Extended Bose–Hubbard model on the triangular lattice at filling 1/2

Each site of the infinite triangular lattice holds any number of bosons, n = b†b. A site has 6 neighbours.
H = −Σ_⟨ij⟩ K_ij + (3/2) Σ_⟨ij⟩ n_i n_j + Σ u_i, with K_ij = b_i†b_j + h.c. and u = 5n(n − 1).
Bound e, the lowest energy per site at mean density ⟨n⟩ = 1/2.

Bounds and percentage ranges are rounded outwards (lower ends down, upper ends up). Gaps and other percentages come from the printed numbers.

Anderson's bound writes H as a sum of overlapping cluster Hamiltonians h, each at least its lowest level. Single bonds need no chemical potential here. Each h conserves N = Σ n, so small N can be diagonalized (levels at or near the minimum are rounded down, to certified floors). For the tail of large N, h is bounded by a sum of one-site floors, since ±K_ij ≤ n_i + n_j, and n_i n_j ≥ 0.
A bond has h = −K₁₂ + (3/2)n₁n₂ + (1/6)(u₁ + u₂). On |1, 1⟩, |2, 0⟩ (symmetrized) it is [3/2, −2; −2, 5/3]. For N = 0…3 the lowest levels are 0, −1.0001, −0.418, 1.745. For whole n the floor is (5/6)n² − (11/6)n ≥ 0.7n − 26/15 on each end, so h ≥ 0.7N − 52/15, which is at least −0.6667 from N = 4 on. So e ≥ 3 × (−1.0001) ≥ −3.001.

For the star of bonds around a site, let h be 0.6u − 0.48n at the centre, plus the mean of 0.4u − 0.52n − 3K + 4.5n n_centre over its 6 neighbours. For N = 0…6 the lowest levels are 0, −1.524, −1.903, −2.0434, −2.042, −1.935, −1.729, and none is below −1.411 from there to N = 18. For whole n the floor is 3n² − 6.48n ≥ n − 4.48 on the centre and (1/3)n² − 0.92n ≥ n − 2.76 on each of 6 tips, so h ≥ N − 21.04, which is at least −2.04 from N = 19 on. The stars add up to H with u replaced by u − n, so e ≥ 0.5 − 2.0434 ≥ −1.544.

Trial states bound e from above. The best Gutzwiller product of one-site states that was found has probabilities P(0), P(1), … ≈ 0.543, 0.415, 0.041, 0.001, <0.001, … with |⟨b⟩| = 0.67. From its unrounded amplitudes, on-site energy 0.446, neighbours' interaction 1.125 and hopping −2.702 give e ≤ −1.131. Products of clusters of 2 sites, holding 1/6 of the bonds, give −1.159. Those of 3 sites, holding 1/3 of the bonds, give −1.190. Those of 4 sites, holding 5/12 of the bonds, give −1.207.

In the table, a cluster's bonds first have equal weights within a class, each with its share of its ends. Then each u, n, K_ij and n_i n_j gets its own weight. The chemical potential is optimized for every entry. Sectors up to the listed N are certified one by one, on symmetric states, which hold the lowest level by Perron–Frobenius. A star's rim is the bonds among its tips. Gaps from the reweighted bounds to −1.207 are relative to T = 2.69, the size of the hopping energy in the cluster product.
clusters | sites | N ≤ | states in the largest sector | e ≥ (equal) | e ≥ (reweighted) | gap | seconds
bonds | 2 | 24 | 13 | −3.001 | −3.001 | 67% | 0.07
triangles | 3 | 7 | 8 | −2.001 | −2.001 | 30% | 0.03
two triangles on one bond | 4 | 8 | 55 | −1.957 | −1.928 | 27% | 0.1
stars | 7 | 21 | 1844 | −1.566 | −1.543 | 12% | 1
stars with their rims | 7 | 21 | 25699 | −1.614 | −1.541 | 12% | 9

Once averaged over the lattice's symmetries, a state has the same ⟨n⟩, ⟨u⟩ and ⟨K⟩ throughout each class, and reweighting exploits that. The optimum of the equally weighted stars with their rims has these uncertified averages:
part | averages | its best share of the class's u or K
α: 1 site of degree 6 | ⟨n⟩ = 0.48, ⟨u⟩ = 0.403 | 0.58
β: 6 sites of degree 3 | ⟨n⟩ = 0.51, ⟨u⟩ = 0.369 | 0.42
6 bonds α–β | ⟨K⟩ = 0.91 | 1.00
6 bonds β–β | ⟨K⟩ = 0.95 | <0.01
After reweighting, ⟨u⟩ = 0.394 on sites and ⟨K⟩ = 0.94 on bonds. Leaving the weights of n, of u or of the bonds unoptimized gives −1.541, −1.573 or −1.612. With all weights free, also making equivalent sites agree on every P(n) up to n = 4 adds nothing visible. At the reweighted optimum (−1.541) the 7-site cluster has N = 3 and 4 with weights 0.50 and 0.50, and P(n) ≈ 0.539, 0.423, 0.037, 0.001, <0.001, … on a site of degree 6, against 0.542, 0.417, 0.040, 0.001, <0.001, … in the cluster product. Thus −1.541 ≤ e ≤ −1.207, and the Gutzwiller bound is too high by 2.8% to 16% of T.

With the hopping scaled by s, using reweighted stars:
s | e ≥ | Gutzwiller e ≤ | its largest |⟨b⟩|
1/4 | −0.052 | 0.651 | 0.48
1/2 | −0.235 | 0.148 | 0.63
3/4 | −0.853 | −0.470 | 0.66
5/4 | −2.252 | −1.817 | 0.68
3/2 | −2.971 | −2.519 | 0.69
2 | −4.429 | −3.949 | 0.69
As e is concave in s, the true hopping energy at s = 1 is at least (−4.429 + 1.207)/1 = −3.222 and at most (−1.207 + 0.235)/0.5 = −1.944.